A sum of squares for the XXZ model on a star with four arms

Each site has a spin ½ with Pauli matrices X, Y, Z, and a string is a product of these. Enclose the lowest eigenvalue E₀ of
  (a) H = 2X₁X₂ + 2Y₁Y₂ + 2X₁X₃ + 2Y₁Y₃ + 2X₁X₄ + 2Y₁Y₄ + 2X₁X₅ + 2Y₁Y₅ + 3Z₁Z₂ − 2Z₁Z₃ + 3Z₁Z₄ + 3Z₁Z₅
  (b) H = X₁X₂ + Y₁Y₂ + X₁X₃ + Y₁Y₃ + X₁X₄ + Y₁Y₄ + X₁X₅ + Y₁Y₅ + Z₁Z₂ + Z₁Z₃ + Z₁Z₄ + Z₁Z₅

Bounds are rounded outwards (lower ones down, upper ones up). Unless stated otherwise, percentages come from the rounded numbers as printed.

(a) Giving each term its own lowest eigenvalue, E₀ ≥ −27. The aim is to write the energy as a constant plus squares A†A, whose means cannot be negative. H is unchanged by the site permutations (2 4 5) and (2 4). Average the ground state over the group that these generate, and write ≃ between operators that then have equal means. Then H ≃ 6X₁X₂ + 6Y₁Y₂ + 2X₁X₃ + 2Y₁Y₃ + 9Z₁Z₂ − 2Z₁Z₃. In A†A, two strings with real coefficients leave a cross term only if they commute, and a relative factor i reverses that. Take
  A₁ = 4 + 2X₁X₄ + 2Y₁Y₅ + 3Z₁Z₂
    A₁² = 33 + 16X₁X₄ + 16Y₁Y₅ + 24Z₁Z₂ ≃ 33 + 16X₁X₂ + 16Y₁Y₂ + 24Z₁Z₂
  A₂ = X₁ + X₃ + iY₁Z₃ + iZ₁Y₃
    A₂†A₂ = 4 + 4X₁X₃ − 4Z₁Z₃ + 4Y₁Y₃
Let W = 3A₁² + 4A₂†A₂, and compare it with the energy term by term:
operator | coefficient in W | in 8H
X₁X₂ | 3·16 = 48 | 48
Y₁Y₂ | 3·16 = 48 | 48
X₁X₃ | 4·4 = 16 | 16
Y₁Y₃ | 4·4 = 16 | 16
Z₁Z₂ | 3·24 = 72 | 72
Z₁Z₃ | 4·(−4) = −16 | −16
1 | 3·33 + 4·4 = 115 | 0
So 8H ≃ W − 115. As ⟨W⟩ ≥ 0, E₀ ≥ −115/8 = −14.375.

For an upper bound, start from the uniform mixture with Z₁Z₂ = Z₁Z₄ = Z₁Z₅ = −1, Z₁Z₃ = 1. With c = cos θ and s = sin θ, U = exp(iθG/2) has U†PU = cP + i·sPG if P anticommutes with G. Apply U in turn for
  G = Y₁Z₃X₅, c₁ = 15/17, s₁ = 8/17
  G = X₁Y₂Z₅, c₂ = 12/13, s₂ = 5/13
  G = Y₁Z₃X₄, c₃ = 12/13, s₃ = 5/13
Only products of the fixed strings have nonzero means in the starting state, so ⟨X₁X₂⟩ = −c₁s₂c₃ = −900/2873, ⟨Y₁Y₂⟩ = −s₂ = −5/13, ⟨X₁X₃⟩ = ⟨Y₁Y₃⟩ = 0, ⟨X₁X₄⟩ = −c₁c₂s₃ = −900/2873, ⟨Y₁Y₄⟩ = −s₃ = −5/13, ⟨X₁X₅⟩ = −s₁c₂c₃ = −1152/2873, ⟨Y₁Y₅⟩ = −s₁ = −8/17, ⟨Z₁Z₂⟩ = −c₁c₃ = −180/221, ⟨Z₁Z₃⟩ = c₁c₂c₃ = 2160/2873, ⟨Z₁Z₄⟩ = −c₁c₂ = −180/221, ⟨Z₁Z₅⟩ = −c₂c₃ = −144/169. This gives ⟨H⟩ = 2·(−900/2873) + 2·(−5/13) + 2·(−900/2873) + 2·(−5/13) + 2·(−1152/2873) + 2·(−8/17) + 3·(−180/221) − 2·(2160/2873) + 3·(−180/221) + 3·(−144/169) ≤ −13.4813.

Hence −14.375 ≤ E₀ ≤ −13.4813, a gap of 6.6% of the trial energy's depth below the spectrum's mean (at 0). Numerically (uncertified) E₀ ≈ −13.9609, so the upper bound has 54% of the slack. Of the unrounded lower bound's slack in the ground state, in shares rounded to add up, the squares in turn hold 87%, 13%.

(b) Term by term, E₀ ≥ −12. H is unchanged by the site permutations (2 3 4 5) and (2 3). Average the ground state over the group that these generate, and write ≃ between operators that then have equal means. Then H ≃ 4X₁X₂ + 4Y₁Y₂ + 4Z₁Z₂. Take
  A₁ = 11 + 6X₁X₂ + 2Y₁Y₂ + 2Y₁Y₃ + 2Y₁Y₄ + 2X₁X₅ + 2Y₁Y₅ + 2Z₁Z₂ + 2Z₁Z₃ + 2Z₁Z₄ + 2Z₁Z₅ + 2iX₁Y₂Z₃ − 3iX₁Z₂Y₃ + 3iX₁Y₂Z₄ − 2iX₁Z₂Y₄
    A₁†A₁ = 219 + 124X₁X₂ + 56Y₁Y₃ + 52Y₁Y₄ + 36X₁X₅ + 36Y₁Y₅ + 52Z₁Z₃ + 56Z₁Z₄ + 36Z₁Z₅ + 24X₂X₅ − 16Z₂Z₃ − 28Y₂Y₃ − 28Z₂Z₄ − 16Y₂Y₄ + 8Y₂Y₅ + 20Y₃Y₄ + 8Y₃Y₅ − 8X₁X₃ + 12Z₁Y₂Y₃Z₄ − 20Z₁Z₂Y₃Y₄ + 8Y₄Y₅ − 8X₁X₄ + 8Z₁Y₂Z₃Y₄ + 8Z₁Y₂Z₃Y₅ − 12Z₁Z₂Y₃Y₅ + 12Z₁Y₂Z₄Y₅ − 8Z₁Z₂Y₄Y₅ + 8Z₂Z₅ + 20Z₃Z₄ + 8Z₃Z₅ − 20Y₁Y₂Z₃Z₄ + 8Y₁Z₂Z₃Y₄ + 8Z₄Z₅ + 12Y₁Z₂Y₃Z₄ − 8Y₁Y₂Z₃Z₅ + 12Y₁Z₂Y₃Z₅ − 12Y₁Y₂Z₄Z₅ + 8Y₁Z₂Y₄Z₅ − 12X₂X₃ − 12X₂X₄ ≃ 219 + 144X₁X₂ + 144Y₁Y₂ + 144Z₁Z₂
Let W = A₁†A₁:
operator | in W | in 36H
X₁X₂ | 144 | 144
Y₁Y₂ | 144 | 144
Z₁Z₂ | 144 | 144
1 | 219 | 0
So 36H ≃ W − 219. Thus E₀ ≥ −73/12 ≥ −6.0834.

For an upper bound, start from the uniform mixture with Y₁Y₂ = Y₁Y₃ = Y₁Y₄ = Y₁Y₅ = −1. Apply U in turn for
  G = Z₁X₄Y₅, c₁ = 4/5, s₁ = 3/5
  G = Z₁X₃Y₄, c₂ = 15/17, s₂ = 8/17
  G = X₁Z₂Y₅, c₃ = 15/17, s₃ = −8/17
  G = X₁Y₃Z₅, c₄ = 12/13, s₄ = −5/13
Then ⟨X₁X₂⟩ = s₃ = −8/17, ⟨Y₁Y₂⟩ = −c₁c₂c₄ = −144/221, ⟨X₁X₃⟩ = −s₂c₄ = −96/221, ⟨Y₁Y₃⟩ = −c₁c₃c₄ = −144/221, ⟨X₁X₄⟩ = −s₁ = −3/5, ⟨Y₁Y₄⟩ = −c₂c₃c₄ = −2700/3757, ⟨X₁X₅⟩ = c₂s₄ = −75/221, ⟨Y₁Y₅⟩ = −c₁c₂c₃ = −180/289, ⟨Z₁Z₂⟩ = c₁c₂s₃c₄ = −1152/3757, ⟨Z₁Z₃⟩ = −c₁s₂c₃ = −96/289, ⟨Z₁Z₄⟩ = −s₁c₂c₃c₄ = −1620/3757, ⟨Z₁Z₅⟩ = c₁c₃s₄ = −60/221. This gives ⟨H⟩ = −8/17 − 144/221 − 96/221 − 144/221 − 3/5 − 2700/3757 − 75/221 − 180/289 − 1152/3757 − 96/289 − 1620/3757 − 60/221 ≤ −5.8305.

Hence −6.0834 ≤ E₀ ≤ −5.8305, a gap of 4.3% of the trial energy's depth below the spectrum's mean (at 0). Numerically E₀ ≈ −6.0000, so the upper bound has 67% of the slack.